Raising a lower bound with batches of operators: 6 electrons in 6 orbitals of dimethylsilane with its Si–C3 bond stretched to 2.15 Å

Dimethylsilane (C₂H₈Si, SMILES C[SiH2]C, with its heavy atoms numbered from the left), with its Si–C3 bond stretched from 1.90 to 2.15 Å. Bond lengths in Å: Si–H8 1.47; C3–H9 1.09. We keep 6 electrons in 6 atom-centred combinations of RHF/cc-pVDZ orbitals, and freeze the other 28. They are 1 = sp(C3→H9), 2 = s(H9), 3 = sp(Si→H8), 4 = s(H8), 5 = sp(Si→C3), 6 = sp(C3→Si).

Let a_p and b_p remove an up and a down electron from orbital p, and E_pq = a_p†a_q + b_p†b_q. Then H = Σ h_pq E_pq + ½ Σ (pq|rs) (E_pq E_rs − δ_qr E_ps) is defined by these rounded integrals, with h_pq = h_qp and (pq|rs) = (qp|rs) = (rs|pq). Any others are set to zero. That can drop small repulsion integrals, apart from their mean field, which we add to h. With that and the rounding, this H is only a model of the active space. Energies are in millihartree.
h11 = −2190, h22 = −1746, h33 = −1637, h44 = −1685, h55 = −1781, h66 = −2226, h12 = −409, h13 = 41, h14 = −9, h15 = −28, h16 = −127, h23 = −3, h24 = −5, h25 = −46, h26 = −53, h34 = −316, h35 = −138, h36 = 15, h45 = −25, h46 = −8, h56 = −250
(11|11) = 789, (11|22) = 494, (11|33) = 209, (11|44) = 168, (11|55) = 286, (11|66) = 598, (22|22) = 802, (22|33) = 169, (22|44) = 135, (22|55) = 218, (22|66) = 359, (33|33) = 476, (33|44) = 398, (33|55) = 379, (33|66) = 251, (44|44) = 774, (44|55) = 280, (44|66) = 196, (55|55) = 464, (55|66) = 357, (66|66) = 698
(12|12) = 16, (16|16) = 57, (26|26) = 6, (34|34) = 15, (35|35) = 42, (45|45) = 5, (56|56) = 14
(11|13) = 8, (11|14) = −7, (11|15) = 15, (11|16) = 22, (11|26) = 7, (11|34) = −6, (11|35) = 12, (11|36) = −14, (11|45) = 6, (11|56) = −10, (22|12) = 28, (22|15) = 13, (22|16) = 17, (22|24) = −7, (22|26) = −20, (22|34) = −8, (22|36) = −10, (22|45) = 7, (33|15) = −8, (33|16) = 5, (33|26) = 8, (33|34) = 25, (33|35) = 22, (44|15) = −8, (44|23) = 5, (44|26) = 6, (44|34) = 21, (44|35) = 18, (44|45) = −20, (55|15) = −5, (55|16) = 14, (55|26) = 10, (55|35) = 27, (55|45) = 5, (55|56) = 27, (66|12) = −19, (66|15) = 5, (66|16) = 25, (66|26) = 19, (66|34) = −6, (66|35) = 21, (66|36) = −14, (66|45) = 5, (66|56) = 10
(12|16) = 6, (16|35) = −7, (35|36) = −5, (35|56) = 5

E₀ is the lowest energy of this finite-basis H for 6 electrons with total spin 0. ⟨H⟩ is linear in the moments γ_pq = ⟨E_pq⟩ and Γ(pq|rs) = ⟨E_pq E_rs⟩ − δ_qr γ_ps, the spin-free one- and two-electron reduced density matrices (RDMs). As H is real, we can take the state to be real, with γ_pq = γ_qp and Γ(pq|rs) = Γ(rs|pq) = Γ(qp|sr). Minimizing ⟨H⟩ over all values of the moments that meet a chosen set of necessary conditions is a semidefinite program, and gives a lower bound (the variational 2-RDM method, or bootstrap).

Our operators are the excitations E_pq, the triplet excitations M_pq = √6 b_p†a_q, the singlet pairs S_pq = b_q a_p + b_p a_q, the triplet pairs T_pq = √6 a_q a_p, the hole pairs S† and T†, and c_p = √2 a_p and c†. The square roots only clear fractions. Averaging a state over all directions of its spin leaves γ and Γ unchanged, so we always do so, for trial states too. Then γ and Γ determine the averages of our operators' products.

The N-representability conditions that we impose are:
- Sum rules, two for the number of electrons and one for the total spin: Σ γ_pp = 6, Σ_r Γ(pq|rr) = 5γ_pq and Σ_r Γ(pr|rq) = −γ_pq.
- Box bounds: 0 ≤ γ_pp ≤ 2, 0 ≤ Γ(pp|qq) ≤ 4, and any other γ is within ±1 and Γ within ±2.
- ⟨A†A⟩ ≥ 0 for each single operator A above.
- The square O†O has ⟨O†O⟩ ≥ 0 for every real combination O of the operators in a chosen basis, so that their moment matrix ⟨A†B⟩ is positive semidefinite. It has a block for each type of operator, and the constant 1 counts as type E. Complete blocks give the P (S, T), Q (S†, T†) and G (E, M) conditions.

This H is small enough to diagonalize, so we do that first. To make a trial state, we take the main kets of the exact lowest state, and optimize and round their amplitudes. This trial state, which we don't normalize, gives an upper bound. In its kets, pq creates the singlet pair a_p†b_q† + a_q†b_p†, and pp creates a_p†b_p†.
ψ = 50|12 34 66⟩ + 49|12 34 56⟩ + 49|12 44 56⟩ + 48|12 44 66⟩ + 46|11 34 56⟩ + 46|11 44 56⟩ + 44|11 34 66⟩ + 43|11 44 66⟩ + 40|22 34 66⟩ + 39|22 44 66⟩ + 36|12 33 66⟩ + 35|12 33 56⟩ + 35|22 34 56⟩ + 34|22 44 56⟩ + 33|11 33 56⟩ + 32|11 33 66⟩ + 32|11 44 55⟩ + 31|11 34 55⟩ + 30|12 44 55⟩ + 29|12 34 55⟩ + 29|22 33 66⟩ + 25|22 33 56⟩ + 21|11 33 55⟩ + 20|12 33 55⟩ + 19|22 34 55⟩ + 19|22 44 55⟩ + 13|22 33 55⟩ − 5|11 33 46⟩ − 5|12 33 46⟩ − 5|12 46 55⟩ − 5|13 44 66⟩ + 5|14 33 66⟩ − 5|23 44 66⟩ + 5|24 33 66⟩ + 4|11 36 44⟩ − 4|11 46 55⟩ + 4|12 36 44⟩ + 4|12 45 66⟩ − 4|13 44 56⟩ + 4|14 33 56⟩ − 4|22 33 46⟩ + 4|22 45 66⟩ − 4|22 46 55⟩ − 4|23 44 56⟩ − 3|11 33 45⟩ + 3|11 45 66⟩ − 3|12 33 45⟩ + 3|22 36 44⟩ + 3|24 33 56⟩ + 2|11 24 56⟩ + 2|11 35 44⟩ − 2|11 36 55⟩ + 2|12 35 44⟩ + 2|12 35 66⟩ − 2|12 36 55⟩ − 2|13 44 55⟩ + 2|14 33 55⟩ + 2|16 25 33⟩ + 2|16 25 34⟩ + 2|16 25 44⟩ − 2|22 33 45⟩ + 2|22 35 66⟩ − 2|22 36 55⟩ − 2|23 44 55⟩ + 2|24 33 55⟩ + |11 23 56⟩ + |11 24 55⟩ + |11 24 66⟩ − |13 22 56⟩ − |14 22 56⟩
Its energy is U ≈ −8412.905, and its correlation energy, counted from the determinant of its most occupied natural orbitals, is 39. The orbitals hold 1.10, 0.90, 0.87, 1.14, 0.80 and 1.20 electrons, each rounded separately. By the gap we mean U minus the lower bound, and by a gain or loss a rise or fall of the lower bound. We also solve with complete blocks beforehand, and use that bound and E₀ to judge our progress and decide when to stop.

We start from 61 operators, and add 19 by a quick search that, after each solve, takes the candidate with the highest estimated gain per operator. That gives this basis:
Complete blocks: c, c†
Block E: all but E23, E24, E25, E31, E32, E41, E42, E45, E46, E51, E52, E53 and E64
Block M: M11, M12, M21, M22, M24, M33, M34, M35, M42, M43, M44, M55, M56, M65, M66
Block S: S11, S12, S22, S33, S34, S35, S44, S55, S56, S66
Block S†: all but S13†, S14†, S15†, S16†, S23†, S24†, S25†, S36† and S46†
Block T: T12, T34, T56
Block T†: T12†, T24†, T34†, T56†
The bound is then −8449.7.

For a large molecule, one solve for each operator is too slow, so here we add batches of up to 5. A candidate is an operator or small group that would give its block a negative eigenvalue at the minimizer, and its square is that of the lowest eigenvector. In each round we shortlist up to 80 candidates, by cheap estimates that use ψ. Choices are made before rounding, and ties or very near ties are broken arbitrarily. Gains, losses and computed bounds follow from the rounded gaps, so a very small gain or loss shows as zero. Moments, matrix entries, weights and other diagnostics are each rounded from unrounded values, so they can disagree in the last digits, or show as zero when small. Numbers are computed in floating point unless they are called proved. Proved bounds are rounded outwards, and the windows between them come from the printed numbers, as do percentages. By the minimizer we mean the optimal moments, taken near their analytic centre if they aren't unique.

If a square averages to −v at the minimizer, forcing it up to zero should raise the bound by about kv²/2, where k is its stiffness. A new operator often gains more than that, since it allows other squares too. One extra solve gives the stiffness of every square: 1/k = gᵀ(∇²Φ)⁻¹g, where g is the gradient of that average with respect to the independent moments, and Φ = −μ Σ log det is the interior-point solver's barrier, summed over the blocks and scalar inequalities, at the central path's point with μ = gap/200.

Candidates can overlap, if they push the minimizer the same way. With C_ij = g_iᵀ(∇²Φ)⁻¹g_j, the overlap of two is C_ij/√(C_ii C_jj), and a batch's joint estimate is the maximum of w·v − wᵀCw/2 over weights w ≥ 0. We fill batches in several ways: by violation per operator, by estimate per operator, by whatever adds most to the joint estimate per operator, and by estimate within each of the two most promising blocks, if that gives a full batch that is new. To offset the factors √6, we divide the violations in blocks M, T and T† by 3 before comparing them. We then solve again for each batch and keep the best. The gains of single candidates and pairs are shown only for comparison, and the pairs are mostly those with the lowest and highest overlaps.

The dual solution is a certificate: it writes ⟨H⟩ as the bound plus nonnegative terms, such as weighted squares. A term's slack is its value in ψ, so the slacks add up to the gap and show where the bound, or ψ, falls short. In a tight certificate, an operator's square can therefore have a large weight only if the operator nearly annihilates ψ. A certificate's split into squares isn't unique, so squares that we quote in different places can come from different splits.

Round 1. The gap is 36.8.
Terms with most slack, taking at most one from each block: the square of E35 + 0.92 E44 − 0.75 E22 − 1.22 + … with weight 33 has 5; the square of c1† + 0.89 c2† + 0.58 c6† + 0.52 c5† + … with weight 76 has 5; the square of M11 + 0.76 M22 + 0.36 M66 − 0.29 M12 + … with weight 63 has 2.3.
The candidates in any of the batches:
add | lowest eigenvector of the enlarged matrix | eigenvalue −v | eigenvector's square in ψ | k | kv²/2 | gain
E24 | 0.6 E24 + 0.4 E56 + 0.3 E65 + 0.2 E14 + … | −0.75 | 0.12 | 0.65 | 0.2 | 0.9
E42 | 0.6 E42 + 0.5 E65 + 0.3 E56 − 0.2 E33 + … | −0.76 | 0.19 | 0.58 | 0.2 | 0.9
E45 | 0.6 E45 − 0.3 E16 − 0.3 E26 − 0.3 E65 + … | −0.41 | 0.025 | 5.4 | 0.5 | 4.4
E51 | 0.5 E51 − 0.4 E55 + 0.3 E61 − 0.3 E65 + … | −0.35 | 0.056 | 2.7 | 0.2 | 3.9
E53 | 0.6 E53 + 0.3 E62 − 0.3 E54 − 0.3 E22 + … | −0.35 | 0.047 | 2.5 | 0.2 | 7.8
M41 | 0.6 M41 − 0.4 M42 + 0.4 M56 + 0.4 M34 + … | −0.82 | 0.095 | 0.19 | 0.1 | 1.5
M53 | 0.6 M53 + 0.4 M12 + 0.4 M22 + 0.4 M42 + … | −1.0 | 0.63 | 0.9 | 0.5 | 1.9
S13 | 0.6 S33 − 0.5 S44 + 0.5 S13 − 0.2 S35 + … | −0.29 | 0.084 | 0.31 | <0.1 | 0.0
S15 | 0.8 S55 − 0.5 S15 − 0.3 S56 − 0.2 S35 + … | −0.21 | 0.12 | 3.5 | 0.1 | 1.5
S16 | 0.7 S55 − 0.5 S16 − 0.2 S35 − 0.2 S56 + … | −0.30 | 0.18 | 12 | 0.5 | 1.4
S25 | 0.7 S25 − 0.6 S34 + 0.3 S44 + 0.2 S33 + … | −0.56 | 0.17 | 0.074 | <0.1 | 0.0
S26 | 0.6 S26 + 0.5 S33 − 0.5 S34 − 0.3 S35 + … | −0.66 | 0.22 | 0.37 | 0.1 | 0.1
S45 | 0.6 S55 − 0.5 S45 + 0.4 S35 − 0.4 S56 + … | −0.17 | 0.016 | 16 | 0.2 | 0.7
S25† | 0.6 S25† − 0.5 S34† + 0.5 S26† − 0.2 S35† + … | −0.65 | 0.17 | 0.20 | <0.1 | 0.1
T14† | 0.7 T12† + 0.6 T14† + 0.4 T24† − 0.09 T34† + … | −0.47 | 0.020 | 1.7 | 0.2 | 0.0
Some pairs of them:
one | other | overlap | gain from both
E24 | E42 | 0.63 | 4.0
E45 | E51 | 0.49 | 8.5
E51 | M41 | −0.75 | 5.3
S15 | S25† | −0.01 | 1.7
The batches:
filled by | candidates | sum of estimates | joint estimate | gain
most violated | E42; E24; S26; S25†; S25 | 0.5 | 0.3 | 5.2
highest estimates | S16; M53; E45; S45; T14† | 1.9 | 1.6 | 7.7
best joint estimate | S16; E45; M53; M41; E51 | 1.8 | 1.9 | 10.4
block S only | S16; S45; S26; S15; S13 | 0.9 | 0.9 | 3.3
block E only | E45; E24; E51; E42; E53 | 1.3 | 0.8 | 16.4
We keep E24, E42, E45, E51 and E53. The operator E51 + 1.2 E61 puts an electron into the bonding combination of sp(Si→C3) and sp(C3→Si), φ5 + 1.2φ6 (where φ_p is orbital p), which already holds 1.97 electrons. So its square averages to only 0.042 in ψ, against 0.67 for E51 alone. The new certificate has E51 in the square of E61 + 0.74 E11 + 0.54 E51 − 0.21 E55 − 1.31 + …, with weight 42, and its cross terms with E51 supply −9.4 of the coefficient −10 of Γ(15|55) in ⟨H⟩.

Round 2. The gap is 20.41.
Slack in each block or other part of the certificate, leaving out any that rounds to zero: E 8.5, M 2.8, S 0.7, S† 2.0, T 0.1, T† 0.3, c 2.0, c† 4.0.
Terms with most slack: the square of c1† + 0.89 c2† + 0.56 c6† + 0.46 c5† + … with weight 53 has 2.8; the square of E22 + 0.64 E44 + 0.63 E55 − 2.78 + … with weight 278 has 2.0.
The off-diagonal moments that lower the minimizer's energy most, relative to ψ, are γ35 = 0.110 (0.082 in ψ; coefficient −276 in ⟨H⟩, counting every term with this moment), γ13 = −0.14 (−0.06 in ψ; coefficient 82 in ⟨H⟩), γ25 = 0.07 (0.00 in ψ; coefficient −92 in ⟨H⟩) and Γ(16|61) = −0.72 (−0.66 in ψ; coefficient 57 in ⟨H⟩).
The candidates in any of the batches:
add | eigenvector | −v | in ψ | k | kv²/2 | gain
E23, E46 | 0.6 E23 + 0.6 E46 − 0.3 E45 − 0.3 E24 + … | −0.78 | 0.071 | 0.26 | 0.08 | 0.80
E31 | 0.5 E31 + 0.5 E33 + 0.4 E42 + 0.3 E43 + … | −0.12 | 0.018 | 11 | 0.08 | 4.88
E32 | 0.6 E32 − 0.5 E63 − 0.4 E54 + 0.3 E42 + … | −0.35 | 0.051 | 0.86 | 0.05 | 0.11
E41 | 0.5 E41 − 0.4 E42 − 0.3 E44 − 0.3 E65 + … | −0.19 | 0.019 | 7.7 | 0.14 | 0.62
M53 | 0.4 M12 − 0.4 M66 + 0.3 M34 + 0.2 M53 + … | −0.045 | 0.022 | 50 | 0.05 | 0.74
S26 | 0.6 S26 + 0.6 S34 − 0.5 S33 − 0.3 S44 + … | −0.87 | 0.22 | 0.20 | 0.08 | 0.17
S25† | 0.7 S26† + 0.5 S25† − 0.3 S33† − 0.2 S44† + … | −0.26 | 0.21 | 0.11 | <0.01 | 0.02
T23 | 0.9 T12 − 0.2 T23 − 0.2 T34 + 0.07 T56 | −0.070 | 0.044 | 12 | 0.03 | 0.04
T24 | 0.8 T12 − 0.6 T34 + 0.2 T56 − 0.1 T24 | −0.0052 | 0.0094 | 3400 | 0.05 | 0.08
T25, T26 | 0.7 T34 + 0.5 T26 − 0.4 T25 − 0.08 T56 + … | −0.71 | 0.079 | 0.63 | 0.16 | 0.04
T35 | 0.7 T56 − 0.7 T34 − 0.2 T35 − 0.06 T12 | −0.022 | 0.0090 | 53 | 0.01 | 0.15
T45 | 0.8 T34 − 0.5 T56 + 0.3 T12 + 0.1 T45 | −0.0090 | 0.0080 | 600 | 0.02 | 0.04
T14† | 0.7 T34† − 0.5 T14† − 0.4 T24† − 0.2 T56† + … | −0.16 | 0.023 | 1.3 | 0.02 | 0.04
T15†, T26† | 0.7 T34† + 0.6 T26† − 0.4 T15† + 0.08 T56† + … | −0.63 | 0.075 | 0.55 | 0.11 | 0.28
T35† | 0.7 T56† − 0.7 T34† − 0.1 T35† + … | −0.033 | 0.0032 | 650 | 0.35 | 0.47
T45† | 0.8 T34† − 0.6 T56† − 0.1 T12† − 0.1 T45† + … | −0.022 | 0.0017 | 340 | 0.08 | 0.13
Some pairs of them:
one | other | overlap | gain from both
S26 | T15†, T26† | 0.97 | 0.44
S25† | T35† | 0.00 | 0.50
T25, T26 | T15†, T26† | 0.91 | 0.40
T35 | T35† | −0.27 | 0.48
The batches:
filled by | candidates | sum of estimates | joint estimate | gain
most violated | S26; E23, E46; E32; S25† | 0.21 | 0.11 | 3.04
highest estimates | T35†; E41; T45†; E31; S26 | 0.73 | 0.57 | 6.02
best joint estimate | T35†; E41; T35; S26; M53 | 0.63 | 0.71 | 1.72
block T† only | T35†; T45†; T15†, T26†; T14† | 0.56 | 0.49 | 1.41
block T only | T25, T26; T24; T23; T45 | 0.26 | 0.25 | 0.43
We keep E31, E41, S26, T35† and T45†. The operator E31 + 1.1 E41 puts an electron into the bonding combination of sp(Si→H8) and s(H8), φ3 + 1.1φ4, which already holds 1.98 electrons. So its square averages to only 0.023 in ψ, against 0.63 for E31 alone. The new certificate has E31 in the square of E22 + 0.93 E11 − 0.73 E33 − 0.31 E31 − 0.09 E41 − 0.44 + …, with weight 96, and its cross terms with E31 supply 69 of the coefficient 82 of γ13 in ⟨H⟩.

Round 3. The gap is 14.39.
Off the diagonal, the energy is lowered most by γ25 = 0.07 (0.00 in ψ; coefficient −92 in ⟨H⟩), γ35 = 0.095 (0.082 in ψ; coefficient −276 in ⟨H⟩) and Γ(16|61) = −0.71 (−0.66 in ψ; coefficient 57 in ⟨H⟩).
The candidates in any of the batches:
add | eigenvector | −v | in ψ | k | kv²/2 | gain
E23 | 0.7 E23 − 0.5 E45 − 0.2 E35 − 0.2 E24 + … | −0.24 | 0.032 | 0.20 | 0.01 | 0.18
E25 | 0.7 E25 − 0.6 E44 + 0.2 E11 + 0.2 E43 + … | −0.51 | 0.066 | 0.38 | 0.05 | 2.21
E32 | 0.6 E32 − 0.4 E35 − 0.4 E45 − 0.3 E54 + … | −0.33 | 0.024 | 0.11 | 0.01 | 0.04
E52 | 0.7 E52 − 0.5 E44 + 0.3 E43 + 0.2 E11 + … | −0.63 | 0.039 | 0.21 | 0.04 | 2.12
E64 | 0.6 E64 − 0.3 E12 − 0.3 E14 − 0.2 E21 + … | −0.10 | 0.023 | 0.091 | <0.01 | 0.32
M53 | 0.5 M66 − 0.3 M12 − 0.3 M65 − 0.2 M53 + … | −0.025 | 0.019 | 160 | 0.05 | 0.44
S45 | 0.5 S35 − 0.5 S12 − 0.5 S45 + 0.4 S22 + … | −0.042 | 0.0064 | 68 | 0.06 | 0.14
S24† | 0.7 S45† − 0.5 S24† + 0.5 S35† − 0.1 S22† + … | −0.25 | 0.14 | 0.072 | <0.01 | 0.12
T13 | 0.8 T34 + 0.6 T56 + 0.1 T13 + 0.05 T12 | −0.0041 | 0.0047 | 540 | <0.01 | 0.09
T24 | 0.8 T34 + 0.5 T56 + 0.1 T24 + … | −0.0037 | 0.0051 | 2400 | 0.02 | 0.02
T24, T45 | 0.9 T34 − 0.3 T56 + 0.2 T45 + 0.2 T24 + … | −0.046 | 0.039 | 74 | 0.08 | 0.50
T25 | T34 − 0.2 T25 + 0.2 T56 + 0.06 T12 | −0.046 | 0.081 | 3.9 | <0.01 | 0.01
T26 | 0.9 T56 + 0.3 T34 − 0.1 T12 − 0.1 T26 | −0.013 | 0.028 | 700 | 0.06 | 0.06
Some pairs of them:
one | other | overlap | gain from both
E25 | T24, T45 | 0.56 | 2.54
E32 | S24† | 0.58 | 0.17
E52 | S24† | −0.51 | 2.21
M53 | T24 | 0.12 | 0.45
The batches:
filled by | candidates | sum of estimates | joint estimate | gain
most violated | E52; E25; E32; S24†; E23 | 0.11 | 0.11 | 7.39
highest estimates | T26; S45; M53; E25; E52 | 0.26 | 0.20 | 6.75
best joint estimate | T26; S45; M53; E25; T24 | 0.24 | 0.23 | 2.50
block T only | T26; T24, T45; T13; T25 | 0.14 | 0.13 | 0.85
block E only | E25; E52; E23; E32; E64 | 0.11 | 0.11 | 7.61
We keep E23, E25, E32, E52 and E64. The operator E52 + 1.2 E62 puts an electron into the bonding combination of sp(Si→C3) and sp(C3→Si), φ5 + 1.2φ6, which already holds 1.97 electrons. So its square averages to only 0.033 in ψ, against 0.53 for E52 alone. The new certificate has E52 in the square of E11 + 0.96 E22 + 0.58 E52 − 2.63 + …, with weight 74.

Round 4. The gap is 6.78.
Off the diagonal, the energy is lowered most by γ35 = 0.090 (0.082 in ψ; coefficient −276 in ⟨H⟩), γ13 = −0.086 (−0.063 in ψ; coefficient 82 in ⟨H⟩) and Γ(35|53) = −0.368 (−0.341 in ψ; coefficient 42 in ⟨H⟩).
The candidates in any of the batches:
add | eigenvector | −v | in ψ | k | kv²/2 | gain
E46 | 0.6 E46 − 0.4 E62 − 0.3 E52 + 0.3 E61 + … | −0.064 | 0.0082 | 69 | 0.14 | 0.60
M23 | 0.6 M43 + 0.4 M23 − 0.4 M24 − 0.3 M44 + … | −0.025 | 0.013 | 360 | 0.11 | 0.23
M31 | 0.5 M34 − 0.4 M33 − 0.4 M42 − 0.3 M31 + … | −0.019 | 0.014 | 620 | 0.11 | 0.25
M53 | 0.6 M44 − 0.5 M66 + 0.3 M34 + 0.1 M53 + … | −0.016 | 0.0045 | 2600 | 0.33 | 0.54
M54 | 0.6 M44 − 0.5 M66 + 0.4 M34 + 0.1 M54 + … | −0.014 | 0.0048 | 2800 | 0.27 | 0.49
M62 | 0.6 M21 − 0.4 M43 + 0.4 M11 − 0.07 M62 + … | −0.0054 | 0.0094 | 4600 | 0.07 | 0.17
S13 | 0.6 S33 − 0.4 S44 − 0.4 S22 + 0.2 S13 + … | −0.014 | 0.0046 | 2700 | 0.26 | 0.20
S14 | 0.5 S33 − 0.4 S44 − 0.4 S56 + 0.1 S14 + … | −0.013 | 0.0058 | 1700 | 0.14 | 0.19
S16 | 0.5 S22 + 0.5 S16 − 0.5 S26 − 0.3 S33 + … | −0.024 | 0.0087 | 390 | 0.11 | 0.09
S23 | 0.6 S33 − 0.4 S56 + 0.3 S55 + 0.1 S23 + … | −0.0079 | 0.0038 | 2900 | 0.09 | 0.10
S24 | 0.5 S44 − 0.5 S33 − 0.5 S55 − 0.2 S24 + … | −0.012 | 0.0048 | 2000 | 0.14 | 0.31
S13† | 0.5 S11† + 0.4 S33† − 0.4 S44† − 0.2 S13† + … | −0.011 | 0.0060 | 2900 | 0.18 | 0.16
S14† | 0.7 S66† + 0.4 S56† + 0.4 S11† + 0.3 S14† + … | −0.030 | 0.017 | 190 | 0.09 | 0.18
S16† | 0.5 S16† + 0.4 S26† − 0.3 S33† + 0.3 S12† + … | −0.030 | 0.0060 | 170 | 0.08 | 0.23
S23†, S24† | 0.6 S66† − 0.5 S24† − 0.4 S23† + 0.3 S56† + … | −0.066 | 0.0077 | 38 | 0.08 | 0.29
S25† | 0.5 S66† + 0.4 S26† + 0.4 S25† + 0.4 S56† + … | −0.016 | 0.0085 | 750 | 0.10 | 0.14
T23 | 0.6 T34 + 0.6 T56 − 0.5 T12 + 0.1 T23 | −0.0051 | 0.0037 | 13000 | 0.17 | 0.13
T46† | 0.7 T34† + 0.6 T56† − 0.3 T45† − 0.3 T46† + … | −0.0089 | 0.0031 | 3000 | 0.12 | 0.20
Some pairs of them:
one | other | overlap | gain from both
E46 | S14† | 0.88 | 0.68
E46 | S23†, S24† | 0.90 | 0.74
M23 | S23 | −0.22 | 0.42
M53 | M62 | 0.03 | 0.70
The batches:
filled by | candidates | sum of estimates | joint estimate | gain
most violated | E46; S23†, S24†; S16†; S14† | 0.39 | 0.18 | 1.08
highest estimates | M53; M54; S13; S13†; T23 | 1.21 | 0.72 | 0.90
best joint estimate | M53; S13; T46†; S25†; S13† | 0.99 | 0.85 | 1.04
block M only | M53; M54; M23; M31; M62 | 0.89 | 0.46 | 1.03
block S only | S13; S14; S24; S16; S23 | 0.74 | 0.37 | 0.63
We keep E46, S14†, S16†, S23† and S24†. The operator E46 + 0.9 E36 puts an electron into the bonding combination of s(H8) and sp(Si→H8), φ4 + 0.9φ3, which already holds 1.98 electrons. So its square averages to only 0.027 in ψ, against 0.53 for E46 alone. The new certificate has E46 in the square of E46 − 0.78 E33 + 0.52 E36 + 1.84 + …, with weight 22.

Round 5. The gap is 5.70.
Slack by part: E 3.6, M 0.9, S 0.3, S† 0.6, T† 0.3.
The candidates in any of the batches:
add | eigenvector | −v | in ψ | k | kv²/2 | gain
M16 | 0.6 M43 + 0.4 M33 + 0.3 M12 − 0.05 M16 + … | −0.0046 | 0.0073 | 5100 | 0.05 | 0.14
M31 | 0.5 M33 − 0.5 M11 − 0.4 M34 + 0.3 M31 + … | −0.011 | 0.011 | 1300 | 0.08 | 0.28
M51 | 0.5 M33 + 0.4 M43 − 0.4 M11 − 0.04 M51 + … | −0.0028 | 0.0060 | 13000 | 0.05 | 0.12
M53 | 0.6 M44 + 0.4 M34 − 0.4 M66 + 0.1 M53 + … | −0.0094 | 0.0033 | 5400 | 0.24 | 0.33
M54 | 0.6 M44 − 0.5 M66 + 0.4 M34 + 0.1 M54 + … | −0.011 | 0.0044 | 3100 | 0.19 | 0.33
M63 | 0.5 M43 + 0.4 M44 + 0.4 M34 − 0.1 M63 + … | −0.0074 | 0.0043 | 2600 | 0.07 | 0.17
M64 | 0.6 M44 − 0.5 M66 − 0.4 M55 − 0.1 M64 + … | −0.0082 | 0.0053 | 3800 | 0.13 | 0.21
S14 | 0.6 S44 − 0.5 S33 − 0.4 S55 − 0.1 S14 + … | −0.0053 | 0.0024 | 5100 | 0.07 | 0.14
S16 | 0.6 S55 − 0.4 S26 + 0.4 S16 + 0.3 S33 + … | −0.011 | 0.0072 | 540 | 0.03 | 0.05
S36 | 0.5 S35 + 0.4 S44 − 0.4 S34 − 0.4 S36 + … | −0.011 | 0.0059 | 890 | 0.05 | 0.08
S13† | 0.5 S13† + 0.4 S22† − 0.4 S11† − 0.3 S33† + … | −0.0095 | 0.0056 | 1200 | 0.05 | 0.09
S15†, S25† | 0.5 S11† + 0.5 S15† + 0.4 S25† + 0.3 S12† + … | −0.015 | 0.0046 | 710 | 0.08 | 0.11
S36† | 0.5 S36† − 0.4 S44† − 0.4 S12† + 0.3 S35† + … | −0.015 | 0.0057 | 1100 | 0.12 | 0.16
S46† | 0.5 S46† − 0.4 S44† + 0.3 S11† − 0.3 S34† + … | −0.010 | 0.0086 | 1400 | 0.07 | 0.11
Some pairs of them:
one | other | overlap | gain from both
M53 | M54 | 0.77 | 0.43
M54 | M64 | 0.81 | 0.42
M63 | S36† | −0.18 | 0.35
S14 | S13† | 0.08 | 0.24
The batches:
filled by | candidates | sum of estimates | joint estimate | gain
most violated | S36†; S36; S16; S46†; S13† | 0.32 | 0.23 | 0.36
highest estimates | M53; M54; M64; S36†; M31 | 0.76 | 0.38 | 0.78
best joint estimate | M53; S36†; M51; S14; M16 | 0.53 | 0.49 | 0.78
block M only | M53; M54; M64; M31; M63 | 0.71 | 0.29 | 0.79
block S† only | S36†; S46†; S13†; S15†, S25† | 0.32 | 0.26 | 0.39
We keep M31, M53, M54, M63 and M64.

Round 6. The gap is 4.91.
Off the diagonal, the energy is lowered most by γ13 = −0.080 (−0.063 in ψ; coefficient 82 in ⟨H⟩), Γ(35|53) = −0.368 (−0.341 in ψ; coefficient 42 in ⟨H⟩), Γ(16|16) = −0.012 (0.000 in ψ; coefficient 57 in ⟨H⟩) and Γ(16|61) = −0.672 (−0.664 in ψ; coefficient 57 in ⟨H⟩).
The candidates in any of the batches:
add | eigenvector | −v | in ψ | k | kv²/2 | gain
M25 | 0.5 M43 − 0.4 M44 − 0.3 M21 + 0.05 M25 + … | −0.0040 | 0.0066 | 6400 | 0.05 | 0.12
S13 | 0.6 S33 − 0.4 S44 − 0.4 S56 + 0.1 S13 + … | −0.0063 | 0.0026 | 3500 | 0.07 | 0.06
S14 | 0.6 S33 − 0.5 S44 + 0.4 S55 + 0.1 S14 + … | −0.0065 | 0.0026 | 3700 | 0.08 | 0.07
S16 | 0.5 S55 + 0.4 S16 − 0.4 S26 + 0.4 S12 + … | −0.0062 | 0.0052 | 730 | 0.01 | 0.03
S23 | 0.5 S33 − 0.5 S44 − 0.4 S56 + 0.1 S23 + … | −0.0063 | 0.0024 | 3700 | 0.07 | 0.07
S24 | 0.6 S33 − 0.5 S44 − 0.4 S56 + 0.1 S24 + … | −0.0067 | 0.0023 | 3400 | 0.08 | 0.06
S15† | 0.6 S44† − 0.4 S16† − 0.4 S15† − 0.3 S12† + … | −0.0072 | 0.0062 | 820 | 0.02 | 0.03
S36† | 0.4 S35† − 0.4 S12† + 0.4 S36† − 0.4 S14† + … | −0.0074 | 0.0063 | 960 | 0.03 | 0.03
S46† | 0.5 S46† + 0.4 S11† + 0.4 S14† + 0.3 S16† + … | −0.0073 | 0.010 | 1100 | 0.03 | 0.04
T13† | 0.8 T12† − 0.5 T56† + 0.3 T34† − 0.2 T13† + … | −0.0017 | 0.0028 | 15000 | 0.02 | 0.04
T16†, T26† | 0.8 T56† + 0.3 T34† − 0.3 T12† + 0.3 T16† + … | −0.0054 | 0.0057 | 3500 | 0.05 | 0.08
T36† | 0.9 T56† − 0.3 T12† + 0.3 T34† + 0.2 T36† + … | −0.0026 | 0.0017 | 20000 | 0.07 | 0.10
T46† | 0.8 T56† − 0.5 T12† + 0.2 T34† − 0.1 T46† + … | −0.0015 | 0.0016 | 25000 | 0.03 | 0.05
Some pairs of them:
one | other | overlap | gain from both
S13 | S24 | 0.87 | 0.07
S14 | S23 | 0.91 | 0.08
S16 | S36† | 0.07 | 0.07
S24 | T13† | −0.11 | 0.13
The batches:
filled by | candidates | sum of estimates | joint estimate | gain
most violated | S36†; S46†; S15†; S24; S14 | 0.24 | 0.13 | 0.18
highest estimates | S14; S24; S23; S13; T36† | 0.37 | 0.14 | 0.24
best joint estimate | S14; T36†; M25; T13†; S15† | 0.24 | 0.24 | 0.37
block T† only | T36†; T46†; T16†, T26†; T13† | 0.17 | 0.16 | 0.24
block S only | S14; S24; S23; S13; S16 | 0.31 | 0.11 | 0.18
We keep M25, S14, S15†, T13† and T36†.

With 30 operators added, the bound is −8417.45 and the gap is 4.54. We stop here, because little is left to gain in this way.

To judge what completing one block would gain, we can add up kv²/2 over the negative eigenvectors that it would have at the last minimizer:
block | lowest eigenvalue | Σ kv²/2 | gain
M | −0.029 | 0.23 | 0.70
S | −0.019 | 0.12 | 0.24
S† | −0.0073 | 0.05 | 0.07
T | −0.0082 | 0.04 | 0.12
T† | −0.0062 | 0.03 | 0.12
Completing every block, which gives all of P, Q and G, would leave a gap of 3.65. Adding the T1 and T2 conditions as well, ⟨O†O + OO†⟩ ≥ 0 for every cubic O, would leave 1.679.

The sum-of-squares certificate for the conditions that we chose, rounded to rational numbers and verified in exact arithmetic, proves E₀ ≥ −8417.45. These are some of its main squares:
weight | operator | slack
531 | E22 + 0.35 E11 + 0.3 E12 − 2.21 + … | 0.51
473 | E44 + 0.72 E33 + 0.43 E55 − 2.13 + … | 0.37
287 | E11 − 0.47 E12 + 0.37 E21 − 1.02 + … | 0.41
115 | M11 + 0.54 M22 + 0.37 M66 + 0.35 M55 + … | 0.25
63 | M44 + 0.77 M34 − 0.35 M43 + 0.32 M66 + … | 0.21
46 | M22 + 0.6 M12 − 0.6 M21 + 0.5 M55 + … | 0.17
The sum E11 + E22 counts the electrons in sp(C3→H9) and s(H9) together, and that number fluctuates much less than its parts: its variance is 0.0051 in ψ, against 0.41 for E11 alone.

With the trial state, we have proved −8417.45 ≤ E₀ ≤ −8412.90, a window of 4.55, or 12% of ψ's correlation energy. Our earlier diagonalization gave E₀ ≈ −8414.56, so the lower bound is off by 2.89 and the upper by 1.66.